Moment hierarchy for a compass-type model on the frustrated bilayer honeycomb lattice, K = (1, 1, 1)

Spins 1/2 with Pauli matrices σ = (X, Y, Z) sit on the infinite frustrated bilayer honeycomb lattice. Its 2D cell has four sites (A1 to A4), and A3(−1,0) is A3 shifted by (−1,0) cells. Each cell's 14 bonds form three symmetry classes:
class 1, K₁ = 1: x-bonds A1–A3, A1–A3(−1,0), A1–A3(0,−1), A2–A4, A2–A4(1,0), A2–A4(0,1) (in a layer, making separate nets)
class 2, K₂ = 1: y-bonds A1–A4, A2–A3 (rungs, making dimers)
class 3, K₃ = 1: y-bonds A1–A2, A1–A2(−1,0), A1–A2(0,−1), A3–A4, A3–A4(1,0), A3–A4(0,1) (diagonals between the layers, making separate nets)
H = Σ K σᵞᵢσᵞⱼ counts each bond once. Here γ is the bond's own axis. Bound the ground-state energy per site, e.

Bounds and proved ranges are rounded outwards (lower ends down, upper ends up), and a tiny safety margin can shift even round values. Gaps and percentages come from the printed numbers.

Let k₁, k₂, k₃ be the means of ⟨σᵞσᵞ⟩ over each class. Then e = 1.5 k₁ + 0.5 k₂ + 1.5 k₃. A site's half of its bonds splits by axis into anticommuting sums, with norms (1.5, 2) at A1. Their squares add, so e ≥ −√(1.5² + 2²) ≥ −2.5000.

Any state bounds e from above. These repeat a unit along the given cell vectors, perhaps with commuting or disjoint gates on top, so that interval arithmetic can evaluate them on the infinite lattice.
optimized unit | repeated by | e ≤
four unentangled spins | (1,0) (0,1) | −2 + 10⁻⁶
four spins with 14 commuting gates exp(−iθSᶻSᶻ), one a bond, in local axes | (1,0) (0,1) | −2.0923
one 16-site cluster | (2,0) (0,2) | −2.0637
one 12-site cluster joined by three 4-site gates | (1,1) (1,−2) | −2.0945

The matrix ⟨P†Q⟩ over any list of operators is positive semidefinite in every state. A ground state averaged over symmetries keeps its energy, so entries can be equated under translations and 24 point operations, and many vanish or coincide by spin symmetries and time reversal. Optimizing over the remaining entries, or moments, is a semidefinite program, whose dual certificate is verified in interval arithmetic. The list is centred on A1, with 1 included, and reach is the sum of an operator's sites' distances from the centre, in bonds. For example, with A1, A3, A4, A2 as sites 0 to 3, the matrix's real part includes
P \ Q | X₀ | X₁ | iZ₀Y₂ | iZ₀Y₃
X₀ | 1 | k₁ | k₂ | k₃
X₁ | k₁ | 1 | 0 | 0
iZ₀Y₂ | k₂ | 0 | 1 | ⟨Y₂Y₃⟩
iZ₀Y₃ | k₃ | 0 | ⟨Y₂Y₃⟩ | 1

rung | operators added (how many) | moments | e ≥ | relative gap to −2.0945 | uncertified k₁, k₂, k₃ | seconds
1 | X, Y, Z to reach 1 (24); H's own bond strings to reach 1 (7) | 9 | −2.5001 | 19% | −0.60, −0.80, −0.80 | <0.1
2 | X, Y, Z to reach 3 (114); H's own bond strings to reach 4 (46) | 98 | −2.5001 | 19% | −0.60, −0.80, −0.80 | <0.1
3 | other Pauli strings on bonds to reach 3 (320) | 456 | −2.1212 | 1.3% | −0.19, −0.92, −0.92 | 0.3
4 | products of spins two steps apart to reach 3 (324) | 1138 | −2.1094 | 0.71% | −0.17, −0.93, −0.93 | 1
5 | three-spin products to reach 2 (567) | 1346 | −2.1005 | 0.29% | −0.15, −0.94, −0.94 | 4
6 | X, Y, Z to reach 6 (384); H's own bond strings to reach 10 (274); other Pauli strings on bonds to reach 6 (824) | 6440 | −2.0992 | 0.22% | −0.14, −0.94, −0.94 | 110
Three-spin products live on connected triples.

Starting from rung 5's −2.1005, each group of operators is either dropped or extended by one shell, and the extensions' gains were used to choose rung 6:
operators | e ≥ if dropped | next reach (how many) | moments | e ≥ if extended
X, Y, Z | −2.1022 | 4 (186) | 2086 | −2.1002
H's own bond strings | −2.1007 | 5 (94) | 1573 | −2.1003
other Pauli strings on bonds | −2.1024 | 4 (368) | 1487 | −2.1005
products of spins two steps apart | −2.1027 | not run | – | –
three-spin products | −2.1094 | not run | – | –
Dropping three-spin products costs most, 0.0089 or 148% of that rung's gap. Adding other Pauli strings on bonds gained 0.3789 at first, but only 0.0019 of that is lost by dropping them now.

Rung 6 raises the −2.5000 found by hand to −2.0992, with a separate certificate that isn't printed. So −2.0992 ≤ e ≤ −2.0945, which is 0.0945 to 0.0992 below the unentangled state's −2. Diagonalizing 16 sites with periods (2,−2) (1,1) gives an uncertified −2.1024, which the lower bound rules out for the infinite lattice. Minimizing and maximizing a mean under rung 5 and e ≤ −2.0945 bounds it too.
symmetry-averaged mean | rung 6, uncertified | best trial state | proved range
k₁ | −0.143 | −0.127 | −0.197 to −0.107
k₂ | −0.943 | −0.952 | −0.968 to −0.899
k₃ | −0.942 | −0.952 | −0.967 to −0.899

At other values of K₃, rung 5 and a state with commuting gates, its repeating unit and angles chosen afresh for each row, give these bounds, beside the rung's uncertified means:
K₃ | e ≥ | e ≤ | relative gap | k₁ | k₂ | k₃
0.25 | −1.5526 | −1.5506 | 0.13% | −0.96 | −0.18 | −0.06
0.5 | −1.5882 | −1.5776 | 0.67% | −0.91 | −0.23 | −0.14
0.75 | −1.7595 | −1.7376 | 1.3% | −0.25 | −0.86 | −0.85
1.25 | −2.4574 | −2.4530 | 0.18% | −0.12 | −0.96 | −0.96
1.5 | −2.8202 | −2.8176 | 0.092% | −0.10 | −0.97 | −0.97
2 | −3.5545 | −3.5532 | 0.037% | −0.07 | −0.98 | −0.98